Moment hierarchy for the spin-1/2 Heisenberg model on the pendant-spin triangular lattice, J = (1, 1)

Spins 1/2 sit on the infinite triangular lattice with one extra site hanging from every site. Its 2D cell has two sites (A, B), and A(1,0) is A shifted by (1,0) cells. Each cell's four bonds form two symmetry classes:
class 1, J₁ = 1: A–A(1,0), A–A(0,1), A–A(1,−1) (making a connected net)
class 2, J₂ = 1: A–B (to the pendant sites, making dimers)
H = Σ J Sᵢ·Sⱼ counts each bond once, with ħ = 1. Bound the ground-state energy per site, e.

Bounds and proved ranges are rounded outwards (lower ends down, upper ends up), and a tiny safety margin can shift even round values. Gaps and percentages come from the printed numbers.

Let c₁, c₂ be the means of ⟨S·S⟩ over each class. Then e = 1.5 c₁ + 0.5 c₂. Squares give a first bound. Their four-spin terms cancel by S×S = iS, and an unbonded pair is given its extreme S·S.
Let S be A's spin, and L₁ the sum over A(1,0), A(−1,0), A(0,1), A(0,−1), A(1,−1), A(−1,1) and L₂ the spin of B. For U = −2.3 S − 0.2 L₁ − 0.5 L₂ + iS×(0.5 L₁ + L₂) and V = 1.2 + S·(0.5 L₁ + L₂),
  0 ≤ U†·U + V² = 5.4075 + 3.97 S·L₁ + 7.3 S·L₂ + 0.2275 L₁² + 0.95 L₁·L₂ + L₂².
On average S·L₁ = 6c₁, S·L₂ = c₂, L₁² ≤ 9 + 12c₁, L₁·L₂ ≤ 1.5 and L₂² = 0.75, so 26.55 c₁ + 7.3 c₂ ≥ −9.63.
Multiplying by 0.0565 gives e ≥ −0.5441 + R, with the remainder R = −0.00008 c₁ + 0.08755 c₂ (rounded away from zero). Since c₁ ≤ 1/4 and c₂ ≥ −3/4, R ≥ −0.06569. So e ≥ −0.6098.

Any state bounds e from above. These repeat a unit along the given cell vectors, perhaps with commuting or disjoint gates on top, so that interval arithmetic can evaluate them on the infinite lattice.
optimized unit | repeated by | e ≤
six unentangled spins | (1,1) (1,−2) | −0.3125 + 10⁻⁶
six spins with 12 commuting gates exp(−iθSᶻSᶻ), one a bond, in local axes | (1,1) (1,−2) | −0.4310
one 16-site cluster | (3,−2) (1,2) | −0.4425
one 12-site cluster joined by two 4-site gates | (3,−3) (1,1) | −0.4501

The matrix ⟨P†Q⟩ over any list of operators is positive semidefinite in every state. A ground state averaged over symmetries keeps its energy, so entries can be equated under translations and 12 point operations, and many vanish or coincide by spin symmetries and time reversal. Optimizing over the remaining entries, or moments, is a semidefinite program, whose dual certificate is verified in interval arithmetic. Lists are centred on A and B, with 1 included, and reach is the sum of an operator's sites' distances from the centre, in bonds. For example, with A, A(1,0), B as sites 0 to 2, the matrix's real part, summed over components, includes
P \ Q | S₀ | S₁ | S₂ | iS₀×S₁ | iS₀×S₂
S₀ | 3/4 | c₁ | c₂ | −c₁ | −c₂
S₁ | c₁ | 3/4 | ⟨S₁·S₂⟩ | c₁ | 0
S₂ | c₂ | ⟨S₁·S₂⟩ | 3/4 | 0 | c₂
iS₀×S₁ | −c₁ | c₁ | 0 | 3/8 − (1/2)c₁ | (1/2)⟨S₁·S₂⟩
iS₀×S₂ | −c₂ | 0 | c₂ | (1/2)⟨S₁·S₂⟩ | 3/8 − (1/2)c₂

rung | operators added (how many at each centre) | moments | e ≥ | relative gap to −0.4501 | uncertified c₁, c₂ | seconds
1 | Sᵢ to reach 1 (8+2) | 5 | −0.9376 | 108% | −0.38, −0.75 | <0.1
2 | Sᵢ to reach 3 (56+26) | 35 | −0.9376 | 108% | −0.38, −0.75 | <0.1
3 | Sᵢ·Sⱼ on bonds to reach 7 (169+91) | 173 | −0.6799 | 51% | −0.25, −0.61 | 0.6
4 | Sᵢ×Sⱼ on bonds to reach 5 (91+37) | 314 | −0.4964 | 10% | −0.15, −0.54 | 0.9
5 | rank-2 SᵢSⱼ on bonds to reach 6 (109+49) | 343 | −0.4964 | 10% | −0.15, −0.54 | 1
6 | products of spins two steps apart to reach 3 (207+18) | 1133 | −0.4921 | 9.3% | −0.14, −0.56 | 5
7 | three-spin products to reach 2 (84+0) | 1222 | −0.4890 | 8.6% | −0.14, −0.57 | 6
8 | Sᵢ·Sⱼ on bonds to reach 10 (301+193); Sᵢ×Sⱼ on bonds to reach 6 (109+49); rank-2 SᵢSⱼ on bonds to reach 10 (301+193); three-spin products to reach 4 (372+24) | 3929 | −0.4864 | 8.1% | −0.13, −0.57 | 65
Rank 2 is the symmetric traceless part of the tensor product, and pairs two steps apart get all three products. Three-spin products live on connected triples, as Sᵢ(Sⱼ·Sₖ) and Sᵢ·(Sⱼ×Sₖ). The levels of a two-arm star require c₁ + c₂ ≥ −1, but rungs 1 and 2 have −1.13 and −1.13. Rung 3 has −0.86.

Starting from rung 7's −0.4890, each group of operators is either dropped or extended by one shell, and the extensions' gains were used to choose rung 8:
operators | e ≥ if dropped | next reach (how many) | moments | e ≥ if extended
Sᵢ | −0.4986 | 4 (98+56) | 1440 | −0.4885
Sᵢ·Sⱼ on bonds | −0.4897 | 8 (193+109) | 1272 | −0.4890
Sᵢ×Sⱼ on bonds | −0.4979 | 6 (109+49) | 1222 | −0.4890
rank-2 SᵢSⱼ on bonds | −0.4890 | 7 (169+91) | 1483 | −0.4890
products of spins two steps apart | −0.4922 | 4 (441+99) | 1926 | −0.4880
three-spin products | −0.4921 | 3 (204+24) | 1425 | −0.4873
Dropping Sᵢ costs most, 0.0096 or 25% of that rung's gap. Of the extensions that were run, that of three-spin products gains most, 0.0017 or 4.4% of that rung's gap. Adding Sᵢ·Sⱼ on bonds gained 0.2577 at first, but only 0.0007 of that is lost by dropping them now.

Rung 8 raises the −0.6098 worked out above to −0.4864, with a separate certificate that isn't printed. So −0.4864 ≤ e ≤ −0.4501, which is 0.1376 to 0.1739 below the unentangled state's −0.3125. Diagonalizing 18 sites with periods (3,0) (0,3) gives an uncertified −0.4839. Minimizing and maximizing a mean under rung 7 and e ≤ −0.4501 bounds it too.
symmetry-averaged mean | rung 8, uncertified | best trial state | proved range
c₁ | −0.134 | −0.110 | −0.187 to −0.060
c₂ | −0.572 | −0.572 | −0.718 to −0.339
S·S on A–B(1,0) (2 steps) | 0.105 | not run | 0.033 to 0.135
S·S on A–A(1,1) (2 steps) | 0.097 | not run | −0.056 to 0.228
S·S on A–B(1,1) (3 steps) | −0.112 | not run | −0.300 to 0.100
S·S on A–B(2,0) (3 steps) | 0.023 | not run | −0.230 to 0.191
S·S on A–B(2,1) (4 steps) | 0.057 | not run | not run

At other values of J₂, rung 7 and a state with commuting gates, its repeating unit and angles chosen afresh for each row, give these bounds, beside the rung's uncertified means:
J₂ | e ≥ | e ≤ | relative gap | c₁ | c₂ | S·S on A–B(1,0)
0.25 | −0.3243 | −0.2822 | 15% | −0.19 | −0.29 | 0.11
0.5 | −0.3673 | −0.3227 | 14% | −0.18 | −0.40 | 0.12
0.75 | −0.4229 | −0.3724 | 14% | −0.16 | −0.49 | 0.12
1.25 | −0.5633 | −0.4984 | 13% | −0.12 | −0.62 | 0.10
1.5 | −0.6432 | −0.5742 | 12% | −0.10 | −0.66 | 0.09
2 | −0.8124 | −0.7499 | 8.3% | −0.08 | −0.69 | 0.07